Raising a lower bound with T1 and T2 operators, a few at a time: one C–C π bond and one Si–C σ bond of the molecule C=C=C(C)[SiH3]

The molecule C₄H₈Si (SMILES C=C=C(C)[SiH3], with its heavy atoms numbered from the left). Bond lengths in Å: C2–C3 1.30; C3–Si 1.89. We keep 4 electrons in 4 atom-centred combinations of RHF/6-31G orbitals, and freeze the other 42. They are 1 = sp(C3→Si), 2 = sp(Si→C3), 3 = p(C2), 4 = p(C3).

Let a_p and b_p remove an up and a down electron from orbital p, and E_pq = a_p†a_q + b_p†b_q. Then H = Σ h_pq E_pq + ½ Σ (pq|rs) (E_pq E_rs − δ_qr E_ps) is defined by these rounded integrals, with h_pq = h_qp and (pq|rs) = (qp|rs) = (rs|pq). Any others are set to zero. That can drop small repulsion integrals, apart from their mean field, which we add to h. With that and the rounding, this H is only a model of the active space. Energies are in millihartree.
h11 = −1862, h22 = −1161, h33 = −1210, h44 = −1613, h12 = −344, h34 = −163
(11|11) = 745, (11|22) = 375, (11|33) = 317, (11|44) = 583, (22|22) = 441, (22|33) = 208, (22|44) = 304, (33|33) = 617, (33|44) = 340, (44|44) = 608
(12|12) = 16, (13|13) = 2, (14|14) = 62, (24|24) = 6, (34|34) = 7
(11|12) = 17, (11|34) = −20, (22|12) = 27, (22|34) = −2, (33|12) = 8, (33|34) = −14, (44|12) = 6, (44|34) = −15
(13|14) = −6, (14|23) = 2, (14|24) = 6

E₀ is the lowest energy of this finite-basis H for N↑ = 2 up and N↓ = 2 down electrons. Write u_p = a_p†a_p and d_p = b_p†b_p for the occupations. ⟨H⟩ is linear in the moments, the expectation values of normal-ordered products, which make up the reduced density matrices (RDMs). As H is real, we can take the state to be real, so that a product and its adjoint have the same moment. We also average every state over exchanging up and down, so that ⟨d1⟩ = ⟨u1⟩ and so on. Minimizing ⟨H⟩ over all values of the moments that meet a chosen set of necessary conditions is a semidefinite program, and gives a lower bound (the variational 2-RDM method, or bootstrap).

The N-representability conditions that we impose are:
- Sum rules: ⟨(N↑ − 2)X⟩ = ⟨(N↓ − 2)X⟩ = 0, where X is 1, a_p†a_q or b_p†b_q.
- The square O†O has ⟨O†O⟩ ≥ 0 for every real combination O of the operators in a chosen basis, so that their moment matrix ⟨A†B⟩ is positive semidefinite. It has a block for each way of changing N↑ and N↓, up to exchanging them: a†a (with b†b and 1), a†b, aa, ba, a†a†, a†b†, a and a†. Complete blocks give the P (pair), Q (hole pair) and G (particle–hole) conditions.

For a cubic operator O, the three-body terms cancel in the anticommutator {O†, O} = O†O + OO†, which we take as its square. So ⟨{O†, O}⟩ ≥ 0 is one more condition on the same moments (Erdahl). Cubic operators in the basis get blocks of their own, with entries ⟨{A†, B}⟩. The blocks are a†aa (with b†ba) and b†aa, which if complete give the T2 condition, and aaa and baa, which give T1. As in the T2′ condition, block a†aa can also take linear operators L′ and L″, through ⟨(O + L′)†(O + L′) + (O + L″)(O + L″)†⟩ ≥ 0. We still write this as ⟨{O†, O}⟩, counting L′ and L″ among O's terms and marking them, as in a1′ and a1″.

This H is small enough to diagonalize, so we do that first. To make a trial state, we take the main kets of the exact lowest state, and optimize and round their amplitudes. This trial state, which we don't normalize, gives an upper bound. In its kets, pq creates the singlet pair a_p†b_q† + a_q†b_p†, and pp creates a_p†b_p†.
ψ = 200|11 34⟩ + 179|12 34⟩ + 147|11 44⟩ + 144|11 33⟩ + 142|12 44⟩ + 110|12 33⟩ + 108|22 34⟩ + 99|22 44⟩ + 60|22 33⟩ + 10|14 23⟩ − 8|33 44⟩ − 3|11 22⟩
Its energy is U ≈ −4570.727, and its correlation energy, counted from the determinant of its most occupied natural orbitals, is 34. The orbitals hold 1.25, 0.75, 0.93 and 1.07 electrons. By the gap we mean U minus the lower bound, and by a gain or loss a rise or fall of the lower bound. We also use E₀ to judge our progress and decide when to stop.

We start with every linear and quadratic operator in the basis. The bound is then −4572.147.

At each step we look for single operators or small groups that would rule out the current minimizer, and shortlist them, mainly by cheap estimates that use ψ. We try each candidate by solving again, and keep the one that raises the bound most per operator. Those that we show or work through are picked afterwards: the winner, and a sample that favours large gains and violations. Choices are made before rounding, and ties or very near ties are broken arbitrarily. Gains, losses and computed bounds follow from the rounded gaps, so a very small gain or loss shows as zero. Moments, matrix entries, weights and other diagnostics are each rounded from unrounded values, so they can disagree in the last digits, or show as zero when small. Numbers are computed in floating point unless they are called proved. Proved bounds are rounded outwards, and the windows between them come from the printed numbers, as do percentages. By the minimizer we mean the optimal moments, taken near their analytic centre if they aren't unique.

The dual solution is a certificate: it writes ⟨H⟩ as the bound plus nonnegative terms, such as weighted squares. A term's slack is its value in ψ, so the slacks add up to the gap and show where the bound, or ψ, falls short. In a tight certificate, an operator's square can therefore have a large weight only if the operator nearly annihilates ψ. A certificate's split into squares isn't unique, so squares that we quote in different places can come from different splits. In tables, O combines the new operators, and perhaps some already in the basis, so that its square has a negative average at the minimizer.

Step 1. The gap is 1.420. We try 22 candidates, and show 6.
The off-diagonal moments that lower the minimizer's energy most, relative to ψ, are ⟨a1†b4†b1a4⟩ = −0.0131 (−0.0098 in ψ; coefficient 124 in ⟨H⟩, counting every term with this moment), ⟨d2a1†a2⟩ = 0.1667 (0.1688 in ψ; coefficient 108 in ⟨H⟩), ⟨a1†b1†b4a3⟩ = 0.011 (0.004 in ψ; coefficient −24 in ⟨H⟩) and ⟨a1†b2†b4a4⟩ = −0.008 (−0.001 in ψ; coefficient 24 in ⟨H⟩).
add | O | ⟨{O†, O}⟩ | in ψ | gain
b1†a4a3, b2†a2a1, b3†a3a1 | b2†a2a1 + 0.9 b1†a4a3 − 0.1 b3†a3a1 | −0.0014 | 0.0013 | 0.389
b2†a3a1, b2†a4a2, b3†a4a3 | b3†a4a3 − 0.2 b2†a4a2 + 0.14 b2†a3a1 | −0.0010 | 0.00046 | 0.294
b1a2a1, b3a4a2, b2a4a3 | b2a4a3 + 0.9 b1a2a1 + 0.1 b3a4a2 | −0.0014 | 0.0013 | 0.389
b2a2a1, b3a3a2 | b2a2a1 − 0.06 b3a3a2 | −0.00057 | 0.00053 | 0.221
b3a2a1, b2a3a1 | b3a2a1 + 0.05 b2a3a1 | −0.00061 | 0.00025 | 0.210
b3a2a1, b2a3a1, b2a4a2 | b3a2a1 + 0.2 b2a3a1 − 0.14 b2a4a2 | −0.0010 | 0.00046 | 0.294
We keep b1†a4a3, b2†a2a1 and b3†a3a1. The new certificate has b3†a3a1 in the square of b2†a2a1 + 0.93 b1†a4a3 − 0.06 b3†a3a1, with weight 333.

Step 2. The gap is 1.031. We try 22 candidates.
As a check, we then solve for each operator not yet in block b†aa, with these gains: b1†a2a1 → 0.039; b1†a3a1 → 0.000; b1†a4a1 → 0.000; b1†a3a2 → 0.000; b1†a4a2 → 0.000; b2†a3a1 → 0.000; b2†a4a1 → 0.000; b2†a3a2 → 0.000; b2†a4a2 → 0.000; b2†a4a3 → 0.157; b3†a2a1 → 0.000; b3†a4a1 → 0.012; b3†a3a2 → 0.022; b3†a4a2 → 0.016; b3†a4a3 → 0.000; b4†a2a1 → 0.000; b4†a3a1 → 0.020; b4†a4a1 → 0.018; b4†a3a2 → 0.041; b4†a4a2 → 0.024; b4†a4a3 → 0.000.
And for each not yet in block baa: b1a2a1 → 0.000; b2a2a1 → 0.017; b3a2a1 → 0.000; b4a2a1 → 0.000; b1a3a1 → 0.000; b2a3a1 → 0.000; b3a3a1 → 0.000; b4a3a1 → 0.000; b1a4a1 → 0.000; b2a4a1 → 0.000; b3a4a1 → 0.000; b4a4a1 → 0.000; b1a3a2 → 0.000; b2a3a2 → 0.000; b3a3a2 → 0.000; b4a3a2 → 0.000; b1a4a2 → 0.000; b2a4a2 → 0.000; b3a4a2 → 0.000; b4a4a2 → 0.000; b1a4a3 → 0.000; b2a4a3 → 0.000; b3a4a3 → 0.000; b4a4a3 → 0.000.
The best of these is also the best of our candidates. We keep b2†a4a3, which takes two electrons from p(C2) and p(C3) and puts one into sp(Si→C3).

Step 3. The gap is 0.874. We try 22 candidates, and show 9.
Slack in each block or other part of the certificate, leaving out any that rounds to zero: a†a 0.45, a†b 0.08, ba 0.08, a†b† 0.05, b†aa 0.21.
(a) The minimizer has ⟨a1†b4†b1a4⟩ = −0.0123 (−0.0098 in ψ; coefficient 124 in ⟨H⟩) and ⟨u1d4⟩ = 0.3183 (0.3200 in ψ). For A = b4a2a1, B = b1a4a2 and C = b2a4a1,
⟨{A†, A}⟩ = 1 − ⟨u1⟩ − ⟨u2⟩ − ⟨u4⟩ + ⟨u1u2⟩ + ⟨u1d4⟩ + ⟨u2d4⟩ = 0.0001
⟨{A†, B}⟩ = −⟨a1†b4†b1a4⟩ = 0.0123, ⟨{B†, B}⟩ = 1 − ⟨u1⟩ − ⟨u2⟩ − ⟨u4⟩ + ⟨u1d2⟩ + ⟨u1d4⟩ + ⟨u2u4⟩ = 0.2593
⟨{A†, C}⟩ = ⟨a2†b4†b2a4⟩ = 0.0119, ⟨{B†, C}⟩ = ⟨a1†b2†b1a2⟩ = 0.2706, ⟨{C†, C}⟩ = 1 − ⟨u1⟩ − ⟨u2⟩ − ⟨u4⟩ + ⟨u1u4⟩ + ⟨u1d2⟩ + ⟨u2d4⟩ = 0.2818
So O = A − 0.65B + 0.6C has ⟨{O†, O}⟩ = −0.0017, against 0.00056 in ψ.
Adding b4a2a1, b2a4a1 and b1a4a2 gains 0.118, though none of them helps alone.
(b) The minimizer has ⟨a1†b2†b3a4⟩ = 0.0077 (0.0054 in ψ; coefficient 8 in ⟨H⟩). For A = b2†a4a3, B = b3†a3a1 and C = b4†a3a2,
⟨{A†, A}⟩ = ⟨u2⟩ − ⟨u2d3⟩ − ⟨u2d4⟩ + ⟨u3u4⟩ = 0.00019
⟨{A†, B}⟩ = ⟨a1†b2†b3a4⟩ = 0.0077, ⟨{B†, B}⟩ = ⟨u3⟩ + ⟨u1u3⟩ − ⟨u1d3⟩ − ⟨u3d3⟩ = 0.315
⟨{A†, C}⟩ = ⟨a2†b2†b4a4⟩ = −0.0025, ⟨{B†, C}⟩ = −⟨a1†b4†b3a2⟩ = −0.209, ⟨{C†, C}⟩ = ⟨u4⟩ + ⟨u2u3⟩ − ⟨u2d4⟩ − ⟨u3d4⟩ = 0.164
So O = A − 0.1B − 0.1C has ⟨{O†, O}⟩ = −0.00024, against 0.00029 in ψ.
Adding b4†a3a2 gains 0.102.
Gains from other candidates: b1†a3a1, b2†a4a1 and b4†a4a3 → 0.105; b1†a3a1, b2†a3a2 and b4†a4a3 → 0.118; b3†a4a1 → 0.036; b3†a3a2 → 0.020; b3†a4a2 → 0.060; b4†a4a2 → 0.022; b4a2a1 and b1a4a2 → 0.071.
We keep b4†a3a2, which takes two electrons from sp(Si→C3) and p(C2) and puts one into p(C3).

Step 4. The gap is 0.772. We try 22 candidates, and show 9.
Terms with most slack, taking at most one from each block: the square of a2†a3 + b2†b3 − 0.89 a4†a1 − 0.89 b4†b1 + … with weight 12 has 0.16; the square of b2†a2a1 + 0.71 b2†a4a3 + 0.61 b1†a4a3 − 0.12 b3†a3a1 + … with weight 370 has 0.14; the square of a1†b1 + 0.78 a4†b3 − 0.7 a4†b4 + 0.47 a2†b1 + … with weight 53 has 0.08.
(a) The minimizer has ⟨u1d4⟩ = 0.3182 (0.3200 in ψ) and ⟨a1†b4†b1a4⟩ = −0.0130 (−0.0098 in ψ; coefficient 124 in ⟨H⟩). For A = b4a2a1, B = b1a4a2 and C = b1a3a1,
⟨{A†, A}⟩ = 1 − ⟨u1⟩ − ⟨u2⟩ − ⟨u4⟩ + ⟨u1u2⟩ + ⟨u1d4⟩ + ⟨u2d4⟩ = 0.0002
⟨{A†, B}⟩ = −⟨a1†b4†b1a4⟩ = 0.0130, ⟨{B†, B}⟩ = 1 − ⟨u1⟩ − ⟨u2⟩ − ⟨u4⟩ + ⟨u1d2⟩ + ⟨u1d4⟩ + ⟨u2u4⟩ = 0.258
⟨{A†, C}⟩ = ⟨a1†b3†b2a4⟩ = 0.0088, ⟨{B†, C}⟩ = ⟨a1†a3†a4a2⟩ = 0.237, ⟨{C†, C}⟩ = 1 − 2⟨u1⟩ − ⟨u3⟩ + ⟨u1u3⟩ + ⟨u1d1⟩ + ⟨u1d3⟩ = 0.239
So O = A − 0.17B + 0.13C has ⟨{O†, O}⟩ = −0.00091, against 0.00017 in ψ.
Adding b4a2a1, b1a3a1 and b1a4a2 gains 0.212, though none of them helps alone.
(b) The minimizer has ⟨a1†b4†b3a2⟩ = 0.2080 (0.2096 in ψ; coefficient 0 in ⟨H⟩). For A = b3†a4a2, B = b3†a3a1 and C = b4†a3a2,
⟨{A†, A}⟩ = ⟨u3⟩ + ⟨u2u4⟩ − ⟨u2d3⟩ − ⟨u3d4⟩ = 0.1826
⟨{A†, B}⟩ = ⟨a1†a3†a4a2⟩ = 0.2367, ⟨{B†, B}⟩ = ⟨u3⟩ + ⟨u1u3⟩ − ⟨u1d3⟩ − ⟨u3d3⟩ = 0.3140
⟨{A†, C}⟩ = −⟨a3†b3†b4a4⟩ = −0.1687, ⟨{B†, C}⟩ = −⟨a1†b4†b3a2⟩ = −0.2080, ⟨{C†, C}⟩ = ⟨u4⟩ + ⟨u2u3⟩ − ⟨u2d4⟩ − ⟨u3d4⟩ = 0.1647
So O = A − 0.5B + 0.4C has ⟨{O†, O}⟩ = −0.0010, against 0.00028 in ψ.
Adding b3†a4a2 gains 0.223.
Gains from other candidates: b1†a2a1 → 0.116; b1†a3a1, b2†a3a2 and b4†a4a3 → 0.132; b3†a4a1 → 0.051; b3†a3a2 → 0.052; b4†a3a1 → 0.043; b4a2a1, b2a4a1 and b1a4a2 → 0.132; b4a3a1, b3a4a1 and b1a4a3 → 0.088.
We keep b3†a4a2, which takes two electrons from sp(Si→C3) and p(C3) and puts one into p(C2). To see why b3†a4a2 and b3†a3a1 go together, note that b3†a4a2|12 44⟩ = b3†a3a1|11 34⟩. These kets have amplitudes 142 and 200 in ψ, so they cancel in b3†a4a2 − 0.71 b3†a3a1. Its square averages to 0.0062 in ψ, against 0.18 for b3†a4a2 alone. The new certificate has b3†a4a2 in the square of b3†a4a2 − 0.47 b3†a3a1 + 0.45 b4†a3a2 + 0.21 b2†a2a1 + …, with weight 278.

Step 5. The gap is 0.549. We try 22 candidates, and show 7.
(a) The minimizer has ⟨a2†b3†b2a3⟩ = −0.0126 (−0.0098 in ψ; coefficient 0 in ⟨H⟩) and ⟨a1†a3†a4a2⟩ = 0.2374 (0.2357 in ψ; coefficient −8 in ⟨H⟩). For A = b2†a2a1, B = b3†a4a2, C = b3†a3a1 and D = b3†a4a1,
⟨{A†, A}⟩ = ⟨u2⟩ + ⟨u1u2⟩ − ⟨u1d2⟩ − ⟨u2d2⟩ = 0.0007
⟨{A†, B}⟩ = ⟨a1†b3†b2a4⟩ = 0.00907, ⟨{B†, B}⟩ = ⟨u3⟩ + ⟨u2u4⟩ − ⟨u2d3⟩ − ⟨u3d4⟩ = 0.1843
⟨{A†, C}⟩ = −⟨a2†b3†b2a3⟩ = 0.01259, ⟨{B†, C}⟩ = ⟨a1†a3†a4a2⟩ = 0.23742, ⟨{C†, C}⟩ = ⟨u3⟩ + ⟨u1u3⟩ − ⟨u1d3⟩ − ⟨u3d3⟩ = 0.3154
⟨{A†, D}⟩ = −⟨a2†b3†b2a4⟩ = 0.0012, ⟨{B†, D}⟩ = ⟨u4a1†a2⟩ − ⟨d3a1†a2⟩ = 0.0335, ⟨{C†, D}⟩ = ⟨u1a3†a4⟩ − ⟨d3a3†a4⟩ = 0.0822, ⟨{D†, D}⟩ = ⟨u3⟩ + ⟨u1u4⟩ − ⟨u1d3⟩ − ⟨u3d4⟩ = 0.164
So O = A + 0.9B − 0.77C + 0.2D has ⟨{O†, O}⟩ = −0.0014, against 0.00055 in ψ.
Adding b3†a4a1 gains 0.140.
(b) The minimizer has ⟨u1d4⟩ = 0.3183 (0.3200 in ψ). For A = b4a2a1 and B = b2a4a1,
⟨{A†, A}⟩ = 1 − ⟨u1⟩ − ⟨u2⟩ − ⟨u4⟩ + ⟨u1u2⟩ + ⟨u1d4⟩ + ⟨u2d4⟩ = 0.00029
⟨{A†, B}⟩ = ⟨a2†b4†b2a4⟩ = 0.0130, ⟨{B†, B}⟩ = 1 − ⟨u1⟩ − ⟨u2⟩ − ⟨u4⟩ + ⟨u1u4⟩ + ⟨u1d2⟩ + ⟨u2d4⟩ = 0.28
So O = A − 0.05B has ⟨{O†, O}⟩ = −0.00031, against 0.00024 in ψ.
Adding b4a2a1 and b2a4a1 gains 0.028, though neither helps alone.
(c) The minimizer has ⟨u4⟩ = 0.5314 (0.5337 in ψ). For A = b4†a4a3 and B = b1†a3a1,
⟨{A†, A}⟩ = ⟨u4⟩ + ⟨u3u4⟩ − ⟨u3d4⟩ − ⟨u4d4⟩ = 0.00029
⟨{A†, B}⟩ = ⟨a1†b4†b1a4⟩ = −0.0129, ⟨{B†, B}⟩ = ⟨u1⟩ + ⟨u1u3⟩ − ⟨u1d1⟩ − ⟨u1d3⟩ = 0.26
So O = A + 0.05B has ⟨{O†, O}⟩ = −0.00035, against 0.00025 in ψ.
Adding b1†a3a1 and b4†a4a3 gains 0.037, though neither helps alone.
Gains from other candidates: b3†a3a2 → 0.101; b4†a4a2 → 0.102; b4a2a1, b2a3a2 and b1a4a2 → 0.078; b2a4a1 and b1a4a2 → 0.046.
We keep b3†a4a1, which takes two electrons from sp(C3→Si) and p(C3) and puts one into p(C2).

Step 6. The gap is 0.409. We try 22 candidates, and show 7.
Slack by part: a†a 0.237, a†b 0.059, ba 0.031, a†b† 0.017, b†aa 0.065.
(a) The minimizer has ⟨u1d2⟩ = 0.2705 (0.2691 in ψ). For A = b2†a2a1, B = b4†a3a2, C = b3†a4a2 and D = b3†a3a2,
⟨{A†, A}⟩ = ⟨u2⟩ + ⟨u1u2⟩ − ⟨u1d2⟩ − ⟨u2d2⟩ = 0.00058
⟨{A†, B}⟩ = ⟨a1†b4†b2a3⟩ = −0.00605, ⟨{B†, B}⟩ = ⟨u4⟩ + ⟨u2u3⟩ − ⟨u2d4⟩ − ⟨u3d4⟩ = 0.16547
⟨{A†, C}⟩ = ⟨a1†b3†b2a4⟩ = 0.00735, ⟨{B†, C}⟩ = −⟨a3†b3†b4a4⟩ = −0.16884, ⟨{C†, C}⟩ = ⟨u3⟩ + ⟨u2u4⟩ − ⟨u2d3⟩ − ⟨u3d4⟩ = 0.18304
⟨{A†, D}⟩ = ⟨a1†b3†b2a3⟩ = −0.00267, ⟨{B†, D}⟩ = ⟨a3†a4⟩ − ⟨d2a3†a4⟩ − ⟨d3a3†a4⟩ = 0.0840, ⟨{C†, D}⟩ = ⟨u2a3†a4⟩ − ⟨d3a3†a4⟩ = −0.0359, ⟨{D†, D}⟩ = ⟨u3⟩ + ⟨u2u3⟩ − ⟨u2d3⟩ − ⟨u3d3⟩ = 0.335
So O = A − 0.44B − 0.43C + 0.07D has ⟨{O†, O}⟩ = −0.00017, against 0.000030 in ψ.
Adding b3†a3a2 gains 0.104.
(b) The minimizer has ⟨a1†b2†b1a2⟩ = 0.2702 (0.2688 in ψ; coefficient 32 in ⟨H⟩) and ⟨a1†b4†b1a4⟩ = −0.0106 (−0.0098 in ψ; coefficient 124 in ⟨H⟩). For A = b4a2a1, B = b1a4a2 and C = b2a4a1,
⟨{A†, A}⟩ = 1 − ⟨u1⟩ − ⟨u2⟩ − ⟨u4⟩ + ⟨u1u2⟩ + ⟨u1d4⟩ + ⟨u2d4⟩ = 0.00026
⟨{A†, B}⟩ = −⟨a1†b4†b1a4⟩ = 0.01060, ⟨{B†, B}⟩ = 1 − ⟨u1⟩ − ⟨u2⟩ − ⟨u4⟩ + ⟨u1d2⟩ + ⟨u1d4⟩ + ⟨u2u4⟩ = 0.2605
⟨{A†, C}⟩ = ⟨a2†b4†b2a4⟩ = 0.01061, ⟨{B†, C}⟩ = ⟨a1†b2†b1a2⟩ = 0.2702, ⟨{C†, C}⟩ = 1 − ⟨u1⟩ − ⟨u2⟩ − ⟨u4⟩ + ⟨u1u4⟩ + ⟨u1d2⟩ + ⟨u2d4⟩ = 0.2802
So O = A − 0.7B + 0.63C has ⟨{O†, O}⟩ = −0.00067, against 0.00057 in ψ.
Adding b4a2a1, b2a4a1 and b1a4a2 gains 0.040, though none of them helps alone.
Gains from other candidates: b1†a3a1 and b2†a3a2 → 0.014; b1†a3a1 and b4†a4a3 → 0.007; b4†a4a2 → 0.086; b2a3a1 and b3a4a3 → 0.008; b1a3a2 and b3a4a3 → 0.008.
We keep b3†a3a2, which takes two electrons from sp(Si→C3) and p(C2) and puts one into p(C2). The new certificate has b3†a3a2 in the square of b2†a4a3 − 0.7 b3†a4a2 − 0.5 b4†a3a2 + 0.22 b3†a3a1 + 0.18 b3†a3a2 + …, with weight 192, and its cross terms with b3†a3a2 supply 15 of the coefficient 32 of ⟨u3a1†a2⟩ in ⟨H⟩.

Step 7. The gap is 0.305. We try 22 candidates, and show 9.
Slack by part: a†a 0.196, a†b 0.073, ba 0.023, a†b† 0.004, b†aa 0.009.
Terms with most slack: the square of u1 + d1 − 0.55 a1†a2 − 1.55 + … with weight 341 has 0.08; the square of a4†b3 − 0.96 a4†b4 − 0.81 a3†b4 + 0.35 a3†b3 + … with weight 164 has 0.07.
(a) The minimizer has ⟨a1†b3†b4a2⟩ = 0.2441 (0.2428 in ψ; coefficient 0 in ⟨H⟩) and ⟨a1†a4†a3a2⟩ = 0.2139 (0.2156 in ψ; coefficient 0 in ⟨H⟩). For A = b3†a4a2, B = b4†a3a2 and C = b4†a4a1,
⟨{A†, A}⟩ = ⟨u3⟩ + ⟨u2u4⟩ − ⟨u2d3⟩ − ⟨u3d4⟩ = 0.18333
⟨{A†, B}⟩ = −⟨a3†b3†b4a4⟩ = −0.16885, ⟨{B†, B}⟩ = ⟨u4⟩ + ⟨u2u3⟩ − ⟨u2d4⟩ − ⟨u3d4⟩ = 0.1653
⟨{A†, C}⟩ = −⟨a1†b3†b4a2⟩ = −0.24405, ⟨{B†, C}⟩ = ⟨a1†a4†a3a2⟩ = 0.21391, ⟨{C†, C}⟩ = ⟨u4⟩ + ⟨u1u4⟩ − ⟨u1d4⟩ − ⟨u4d4⟩ = 0.3353
So O = A + 0.46B + 0.44C has ⟨{O†, O}⟩ = −0.00029, against 0.00023 in ψ.
Adding b4†a4a1 gains 0.059.
(b) For A = b1†a4a3, B = b4†a3a1, C = b3†a4a1 and D = b3†a4a2,
⟨{A†, A}⟩ = ⟨u1⟩ − ⟨u1d3⟩ − ⟨u1d4⟩ + ⟨u3u4⟩ = 0.000287
⟨{A†, B}⟩ = ⟨a1†b1†b4a4⟩ = −0.00474, ⟨{B†, B}⟩ = ⟨u4⟩ + ⟨u1u3⟩ − ⟨u1d4⟩ − ⟨u3d4⟩ = 0.1837
⟨{A†, C}⟩ = −⟨a1†b1†b3a3⟩ = 0.00417, ⟨{B†, C}⟩ = −⟨a3†b3†b4a4⟩ = −0.16885, ⟨{C†, C}⟩ = ⟨u3⟩ + ⟨u1u4⟩ − ⟨u1d3⟩ − ⟨u3d4⟩ = 0.1650
⟨{A†, D}⟩ = −⟨a1†b2†b3a3⟩ = 0.00297, ⟨{B†, D}⟩ = 0, ⟨{C†, D}⟩ = ⟨u4a1†a2⟩ − ⟨d3a1†a2⟩ = 0.0363, ⟨{D†, D}⟩ = ⟨u3⟩ + ⟨u2u4⟩ − ⟨u2d3⟩ − ⟨u3d4⟩ = 0.183
So O = A + 0.28B + 0.27C − 0.07D has ⟨{O†, O}⟩ = −0.00011, against 0.000022 in ψ.
Adding b4†a3a1 gains 0.013.
Gains from other candidates: b1†a2a1 → 0.015; b1†a3a1, b1†a4a2 and b4†a4a3 → 0.068; b1†a3a1 and b2†a3a2 → 0.024; b3†a2a1 → 0.001; b4†a4a2 → 0.013; b4a2a1, b1a3a1 and b1a4a2 → 0.068; b2a4a1 and b1a4a2 → 0.024.
We keep b4†a4a1, which takes two electrons from sp(C3→Si) and p(C3) and puts one into p(C3). Note that b3†a3a1|11 34⟩ = −b4†a4a1|11 34⟩. So this ket of ψ is annihilated by b3†a3a1 + b4†a4a1. Its square averages to 0.0006 in ψ, against 0.32 for b3†a3a1 alone. The new certificate has b4†a4a1 in the square of b4†a4a1 + 0.88 b3†a4a2 − 0.84 b1†a4a3 + 0.68 b3†a3a1 + …, with weight 96.

Step 8. The gap is 0.246. We try 22 candidates, and show 7.
(a) The minimizer has ⟨a1†b2†b1a2⟩ = 0.2700 (0.2688 in ψ; coefficient 32 in ⟨H⟩) and ⟨u1d4⟩ = 0.3186 (0.3200 in ψ). For A = b1a4a2 and B = b2a4a1,
⟨{A†, A}⟩ = 1 − ⟨u1⟩ − ⟨u2⟩ − ⟨u4⟩ + ⟨u1d2⟩ + ⟨u1d4⟩ + ⟨u2u4⟩ = 0.25795
⟨{A†, B}⟩ = ⟨a1†b2†b1a2⟩ = 0.27002, ⟨{B†, B}⟩ = 1 − ⟨u1⟩ − ⟨u2⟩ − ⟨u4⟩ + ⟨u1u4⟩ + ⟨u1d2⟩ + ⟨u2d4⟩ = 0.28216
So O = A − 0.96B has ⟨{O†, O}⟩ = −0.00045, against 0.00020 in ψ.
Adding b2a4a1 and b1a4a2 gains 0.049, though neither helps alone.
(b) The minimizer has ⟨u1d4⟩ = 0.3186 (0.3200 in ψ). For A = b4a2a1 and B = b1a4a2,
⟨{A†, A}⟩ = 1 − ⟨u1⟩ − ⟨u2⟩ − ⟨u4⟩ + ⟨u1u2⟩ + ⟨u1d4⟩ + ⟨u2d4⟩ = 0.00024
⟨{A†, B}⟩ = −⟨a1†b4†b1a4⟩ = 0.0107, ⟨{B†, B}⟩ = 1 − ⟨u1⟩ − ⟨u2⟩ − ⟨u4⟩ + ⟨u1d2⟩ + ⟨u1d4⟩ + ⟨u2u4⟩ = 0.26
So O = A − 0.04B has ⟨{O†, O}⟩ = −0.00020, against 0.00021 in ψ.
Adding b4a2a1 and b1a4a2 gains 0.015, though neither helps alone.
(c) The minimizer has ⟨u2u4⟩ = 0.2024 (0.2034 in ψ). For A = b4†a4a2, B = b3†a3a2, C = b3†a4a1 and D = b3†a4a2,
⟨{A†, A}⟩ = ⟨u4⟩ + ⟨u2u4⟩ − ⟨u2d4⟩ − ⟨u4d4⟩ = 0.31317
⟨{A†, B}⟩ = −⟨a3†b4†b3a4⟩ = −0.325038, ⟨{B†, B}⟩ = ⟨u3⟩ + ⟨u2u3⟩ − ⟨u2d3⟩ − ⟨u3d3⟩ = 0.33763
⟨{A†, C}⟩ = −⟨a1†b4†b3a2⟩ = −0.20816, ⟨{B†, C}⟩ = ⟨a1†a4†a3a2⟩ = 0.21525, ⟨{C†, C}⟩ = ⟨u3⟩ + ⟨u1u4⟩ − ⟨u1d3⟩ − ⟨u3d4⟩ = 0.1657
⟨{A†, D}⟩ = ⟨a3†a4⟩ − ⟨d2a3†a4⟩ − ⟨d4a3†a4⟩ = 0.03775, ⟨{B†, D}⟩ = ⟨u2a3†a4⟩ − ⟨d3a3†a4⟩ = −0.03645, ⟨{C†, D}⟩ = ⟨u4a1†a2⟩ − ⟨d3a1†a2⟩ = 0.0360, ⟨{D†, D}⟩ = ⟨u3⟩ + ⟨u2u4⟩ − ⟨u2d3⟩ − ⟨u3d4⟩ = 0.182
So O = A + 0.82B + 0.2C − 0.08D has ⟨{O†, O}⟩ = −0.00015, against 0.000077 in ψ.
Adding b4†a4a2 gains 0.045.
Gains from other candidates: b1†a2a1 → 0.032; b1†a3a1, b1†a4a2 and b4†a4a3 → 0.074; b4a2a1, b1a3a1 and b1a4a2 → 0.074; b3a4a3 and b4a4a3 → 0.011.
We keep b4†a4a2, which takes two electrons from sp(Si→C3) and p(C3) and puts one into p(C3). Note that (b4†a4a2)†|11 34⟩ = −(b3†a3a2)†|11 34⟩. So this ket of ψ is annihilated by the adjoint of b4†a4a2 + b3†a3a2. Its square averages to 0.0006 in ψ, against 0.32 for b4†a4a2 alone. The new certificate has b4†a4a2 in the square of b2†a4a3 + 0.76 b1†a4a3 + 0.72 b4†a4a2 + 0.6 b3†a3a2 + …, with weight 209.

Step 9. The gap is 0.201. We try 22 candidates, and show 7.
Slack by part: a†a 0.108, a†b 0.050, ba 0.011, a†b† 0.024, b†aa 0.008.
Terms with most slack: the square of u1 + d1 − 0.55 a1†a2 − 1.6 + … with weight 369 has 0.07; the square of a4†b3 − 0.78 a3†b4 − 0.71 a4†b4 + 0.56 a3†b3 + … with weight 180 has 0.05; the square of a1†b4† + a4†b1† + 0.73 a1†b3† + 0.73 a3†b1† + … with weight 19 has 0.016.
add | O | ⟨{O†, O}⟩ | in ψ | gain
b1†a2a1 | b1†a2a1 + 0.66 b4†a4a2 + 0.4 b3†a3a2 + 0.3 b3†a4a1 + 0.09 b4†a4a1 | −0.00041 | 0.000089 | 0.054
b1†a3a1, b1†a4a2, b4†a4a3 | b4†a4a3 + 0.12 b1†a3a1 − 0.1 b1†a4a2 | −0.00030 | 0.000092 | 0.042
b1†a3a1, b4†a4a3 | b4†a4a3 + 0.04 b1†a3a1 | −0.00013 | 0.00021 | 0.005
b4†a3a1 | b2†a2a1 − 0.87 b4†a3a1 − 0.5 b3†a4a1 + 0.3 b4†a4a2 | −0.00020 | 0.00011 | 0.015
b4a2a1, b2a4a1, b1a4a2 | b4a2a1 − 0.9 b1a4a2 + 0.84 b2a4a1 | −0.00076 | 0.00073 | 0.023
b4a2a1, b1a4a2 | b4a2a1 − 0.04 b1a4a2 | −0.00013 | 0.00021 | 0.005
b2a4a1, b1a4a2 | b1a4a2 − 0.96 b2a4a1 | −0.00036 | 0.00020 | 0.022
We keep b1†a2a1, which takes two electrons from sp(C3→Si) and sp(Si→C3) and puts one into sp(C3→Si).

Step 10. The gap is 0.147. We try 16 candidates, and show 5.
(a) For A = b4a2a1, B = b1a4a2 and C = b1a3a1,
⟨{A†, A}⟩ = 1 − ⟨u1⟩ − ⟨u2⟩ − ⟨u4⟩ + ⟨u1u2⟩ + ⟨u1d4⟩ + ⟨u2d4⟩ = 0.00037
⟨{A†, B}⟩ = −⟨a1†b4†b1a4⟩ = 0.00971, ⟨{B†, B}⟩ = 1 − ⟨u1⟩ − ⟨u2⟩ − ⟨u4⟩ + ⟨u1d2⟩ + ⟨u1d4⟩ + ⟨u2u4⟩ = 0.260
⟨{A†, C}⟩ = ⟨a1†b3†b2a4⟩ = 0.0069, ⟨{B†, C}⟩ = ⟨a1†a3†a4a2⟩ = 0.236, ⟨{C†, C}⟩ = 1 − 2⟨u1⟩ − ⟨u3⟩ + ⟨u1u3⟩ + ⟨u1d1⟩ + ⟨u1d3⟩ = 0.238
So O = A − 0.1B + 0.08C has ⟨{O†, O}⟩ = −0.00012, against 0.000090 in ψ.
Adding b4a2a1, b1a3a1 and b1a4a2 gains 0.013, though none of them helps alone.
(b) For A = b1†a2a1, B = b4†a3a1, C = b4†a4a2 and D = b3†a4a2,
⟨{A†, A}⟩ = ⟨u1⟩ + ⟨u1u2⟩ − ⟨u1d1⟩ − ⟨u1d2⟩ = 0.000580
⟨{A†, B}⟩ = −⟨a1†b3†b2a4⟩ = −0.006882, ⟨{B†, B}⟩ = ⟨u4⟩ + ⟨u1u3⟩ − ⟨u1d4⟩ − ⟨u3d4⟩ = 0.18268
⟨{A†, C}⟩ = ⟨a1†b4†b1a4⟩ = −0.009713, ⟨{B†, C}⟩ = ⟨a1†a3†a4a2⟩ = 0.235795, ⟨{C†, C}⟩ = ⟨u4⟩ + ⟨u2u4⟩ − ⟨u2d4⟩ − ⟨u4d4⟩ = 0.31505
⟨{A†, D}⟩ = ⟨a1†b3†b1a4⟩ = 0.00095, ⟨{B†, D}⟩ = 0, ⟨{C†, D}⟩ = ⟨a3†a4⟩ − ⟨d2a3†a4⟩ − ⟨d4a3†a4⟩ = 0.03760, ⟨{D†, D}⟩ = ⟨u3⟩ + ⟨u2u4⟩ − ⟨u2d3⟩ − ⟨u3d4⟩ = 0.1825
So O = A − 0.4B + 0.34C − 0.07D has ⟨{O†, O}⟩ = −0.000035, against 0.0000042 in ψ.
Adding b4†a3a1 gains 0.013.
Gains from other candidates: b1†a3a1, b1†a4a2 and b4†a4a3 → 0.013; b1†a3a1 and b2†a3a2 → 0.000; b3a2a1 and b3a4a3 → 0.007.
We keep b4†a3a1, which takes two electrons from sp(C3→Si) and p(C2) and puts one into p(C3). Note that (b4†a3a1)†|12 44⟩ = (b4†a4a2)†|11 34⟩. These kets have amplitudes 142 and 200 in ψ, so they cancel in the adjoint of b4†a3a1 − 0.71 b4†a4a2. Its square averages to 0.0062 in ψ, against 0.18 for b4†a3a1 alone. The new certificate has b4†a3a1 in the square of b1†a2a1 + 0.45 b4†a4a2 − 0.37 b4†a3a1 + 0.09 b4†a4a1 + …, with weight 387, and its cross terms with b4†a3a1 supply −25 of the coefficient −56 of ⟨u1a3†a4⟩ in ⟨H⟩.

Step 11. The gap is 0.134. We try 11 candidates, and show 3.
Terms with most slack: the square of u1 + d1 − 0.55 a1†a2 − 1.74 + … with weight 375 has 0.061; the square of b3a3 + 0.69 b4a4 − 0.6 b4a3 − 0.6 b3a4 + … with weight 166 has 0.022; the square of a1†b4† + a4†b1† + 0.75 a1†b3† + 0.75 a3†b1† + … with weight 15 has 0.013.
add | O | ⟨{O†, O}⟩ | in ψ | gain
b1†a3a1, b2†a4a1, b2†a3a2, b2†a4a2, b4†a4a3 | b4†a4a3 + 0.66 b1†a3a1 + 0.5 b2†a3a2 + 0.13 b2†a4a1 − 0.05 b2†a4a2 | −0.00033 | 0.000005 | 0.022
b1†a3a2, b2†a3a1, b2†a4a1, b4†a4a3 | b4†a4a3 − 0.22 b2†a3a1 − 0.2 b1†a3a2 + 0.1 b2†a4a1 | −0.00015 | 0.000045 | 0.009
b4a2a1, b2a3a1, b2a4a1, b2a3a2, b1a4a2 | b4a2a1 − 0.66 b1a4a2 + 0.5 b2a4a1 + 0.13 b2a3a2 + 0.05 b2a3a1 | −0.00033 | 0.000005 | 0.022
We keep b1†a3a1, b2†a4a1, b2†a3a2, b2†a4a2 and b4†a4a3. Note that (b1†a3a1)†|12 34⟩ = −(b2†a3a2)†|12 34⟩ and (b1†a3a1)†|14 23⟩ = (b2†a3a2)†|12 34⟩. In ψ, |12 34⟩ and |14 23⟩ have amplitudes 179 and 10, so they cancel in the adjoint of b1†a3a1 + 0.94 b2†a3a2. Its square averages to 0.0003 in ψ, against 0.26 for b1†a3a1 alone. The new certificate has b2†a3a2 in the square of b1†a3a1 + 0.9 b2†a3a2 + 0.08 b2†a4a1 + 0.04 b4†a4a3 + …, with weight 223.

Step 12. The gap is 0.112. We try 12 candidates, and show 4.
add | O | ⟨{O†, O}⟩ | in ψ | gain
b1†a3a2, b2†a3a1 | b2†a3a1 − b4†a4a3 + 0.76 b1†a3a2 − 0.3 b2†a3a2 − 0.25 b2†a4a2 − 0.14 b2†a4a1 | −0.00047 | 0.00010 | 0.008
b1†a3a2, b2†a3a1, b4†a2a1 | b4†a4a3 + 0.7 b4†a2a1 − 0.33 b2†a3a1 − 0.3 b1†a3a2 + 0.14 b2†a4a1 | −0.00014 | 0.000049 | 0.010
b1†a4a2 | (no short one found with round coefficients and a sizeable violation) | – | – | 0.005
b1†a4a2, b3†a4a3 | b1†a4a2 + 0.75 b2†a4a1 − 0.6 b3†a4a3 − 0.42 b2†a4a2 − 0.3 b1†a3a1 | −0.000060 | 0.000041 | 0.005
We keep b1†a4a2, which takes two electrons from sp(Si→C3) and p(C3) and puts one into sp(C3→Si).

Step 13. The gap is 0.107. We try 14 candidates, and show 3.
add | O | ⟨{O†, O}⟩ | in ψ | gain
b1†a3a2 | (no short one found with round coefficients and a sizeable violation) | – | – | 0.005
b1†a3a2, b2†a3a1 | b4†a4a3 − 0.4 b2†a3a1 − 0.3 b1†a3a2 − 0.15 b1†a4a2 + 0.14 b2†a4a2 | −0.00011 | 0.000035 | 0.008
b2†a3a1, b3†a4a3 | b3†a4a3 − 0.4 b1†a4a2 − 0.3 b2†a4a1 + 0.15 b2†a3a1 + 0.14 b1†a3a1 | −0.00011 | 0.000035 | 0.008
We keep b1†a3a2, which takes two electrons from sp(Si→C3) and p(C2) and puts one into sp(C3→Si).

Step 14. The gap is 0.102. We try 8 candidates, and show 5.
add | O | ⟨{O†, O}⟩ | in ψ | gain
b1†a4a1 | b1†a4a1 + b1†a4a2 + 0.76 b2†a4a1 + 0.67 b2†a4a2 − 0.26 b1†a3a1 + 0.1 b1†a3a2 | −0.00029 | 0.000016 | 0.004
b1†a4a1, b3†a2a1, b3†a4a3 | b3†a4a3 + 0.2 b3†a2a1 − 0.19 b1†a4a2 − 0.16 b2†a4a1 − 0.1 b1†a3a2 + 0.03 b1†a4a1 | −0.000042 | 0.000013 | 0.006
b2†a3a1 | b2†a3a1 − b4†a4a3 + 0.76 b1†a3a2 − 0.3 b2†a3a2 − 0.25 b2†a4a2 − 0.13 b2†a4a1 | −0.00030 | 0.000032 | 0.003
b3†a2a1 | b3†a2a1 − 0.74 b1†a4a2 − 0.53 b2†a4a1 + 0.24 b2†a4a2 + 0.22 b1†a3a1 − 0.07 b1†a3a2 | −0.00010 | 0.000043 | 0.004
b3†a4a3 | b3†a4a3 − 0.27 b1†a4a2 − 0.2 b2†a4a1 − 0.1 b1†a3a2 + 0.041 b1†a3a1 | −0.000058 | 0.000016 | 0.003
We keep b1†a4a1, which takes two electrons from sp(C3→Si) and p(C3) and puts one into sp(C3→Si).

Step 15. The gap is 0.098. We try 8 candidates, and show 2.
Slack by part: a†a 0.042, a†b 0.002, ba 0.011, a†b† 0.034, b†aa 0.009.
Terms with most slack: the square of u1 + d1 + 0.77 u4 − 2 + … with weight 223 has 0.042; the square of a1†b4† + a4†b1† + 0.75 a1†b3† + 0.75 a3†b1† + … with weight 18 has 0.015.
add | O | ⟨{O†, O}⟩ | in ψ | gain
b2†a3a1 | (no short one found with round coefficients and a sizeable violation) | – | – | 0.004
b2†a3a1, b3†a2a1, b4†a2a1 | b3†a2a1 + 0.8 b2†a3a1 + 0.57 b1†a3a2 − 0.5 b4†a2a1 + 0.33 b1†a3a1 − 0.3 b2†a4a2 | −0.000083 | 0.000035 | 0.008
We keep b2†a3a1, which takes two electrons from sp(C3→Si) and p(C2) and puts one into sp(Si→C3). The new certificate has b2†a3a1 in the square of b1†a3a1 + 0.6 b2†a3a1 + 0.55 b2†a3a2 + 0.08 b4†a4a3 + …, with weight 204, and its cross terms with b2†a3a1 supply 19 of the coefficient 24 of ⟨a1†b4†b2a4⟩ in ⟨H⟩.

Steps 16 and 17, showing only what we keep:
step | gap | add | O | ⟨{O†, O}⟩ | in ψ | gain
16 | 0.094 | b3†a2a1 | b3†a2a1 + 0.53 b2†a3a1 − 0.5 b1†a4a2 − 0.39 b2†a4a1 + 0.34 b1†a3a2 − 0.34 b2†a3a2 | −0.000071 | 0.000028 | 0.002
17 | 0.092 | b4†a2a1 | (no short one found with round coefficients and a sizeable violation) | – | – | 0.002

Step 18. The gap is 0.090.
We find no single operator or small group that rules out the minimizer.
A larger group can help where its members can't. So when progress is slow, we may also add many of a block's operators at once, and repeatedly drop those that the certificate needs least. Of the groups along the way that are small enough for one step (never over 14) and keep over 15% of the gain that the pruning starts with, we take the one that gains most per operator. Blocks that are hardly violated or lack fewer than four operators are left out. A dash means that the operators added gain too little to be worth pruning, or that pruning left no such group. In block a†aa the pruning starts from only 64 of the missing operators.
block | lowest eigenvalue if complete | missing operators | gain from all | group left by pruning | its gain | per operator
a†aa | −0.00072 | 96 | 0.079 | a1†a3a2, a1†a4a2, a2†a4a1, u4a3, d1a4, b1†b2a4, b2†b4a1, b2†b1a3, d2a4, b3†b4a3, d3a4, b4†b3a3, d4a3, a3′ | 0.023 | 0.0016
We keep a1†a3a2, a1†a4a2, a2†a4a1, u4a3, d1a4, b1†b2a4, b2†b4a1, b2†b1a3, d2a4, b3†b4a3, d3a4, b4†b3a3, d4a3 and a3′.

With 37 operators added, the bound is −4570.794 and the gap is 0.067. We stop here, because little is left to gain in this way.

Gains from completing one block: a†aa → 0.056; b†aa → 0.000; aaa → 0.000; baa → 0.000.
Completing every cubic block would leave a gap of 0.011.

The sum-of-squares certificate for the conditions that we chose, rounded to rational numbers and verified in exact arithmetic, proves E₀ ≥ −4570.794. These are some of its main squares:
weight | operator | slack
356 | b1†a2a1 + 0.33 b3†a4a1 + 0.31 b4†a3a1 + 0.27 b2†a2a1 + … | 0.001
255 | b1†a3a1 + 0.72 b2†a3a2 − 0.39 b4†a2a1 − 0.37 b1†a4a1 + … | 0.0001
235 | b4†a4a3 − 0.59 b1†a4a2 − 0.46 b3†a2a1 − 0.39 b2†a4a1 + … | 0.0004
156 | b1†a4a3 − 0.94 b2†a4a3 + 0.55 b3†a4a1 + 0.55 b4†a4a1 + … | 0.001
142 | a3′ − 0.52 d1a4 − 0.46 d4a3 − 0.41 d3a4 + … | 0.013
116 | b3†a2a1 − 0.91 b4†a2a1 + 0.9 b2†a3a1 + 0.67 b1†a3a2 + … | 0.001

With the trial state, we have proved −4570.794 ≤ E₀ ≤ −4570.726, a window of 0.068, or 0.20% of ψ's correlation energy. Our earlier diagonalization gave E₀ ≈ −4570.734, so the lower bound is off by 0.060 and the upper by 0.008.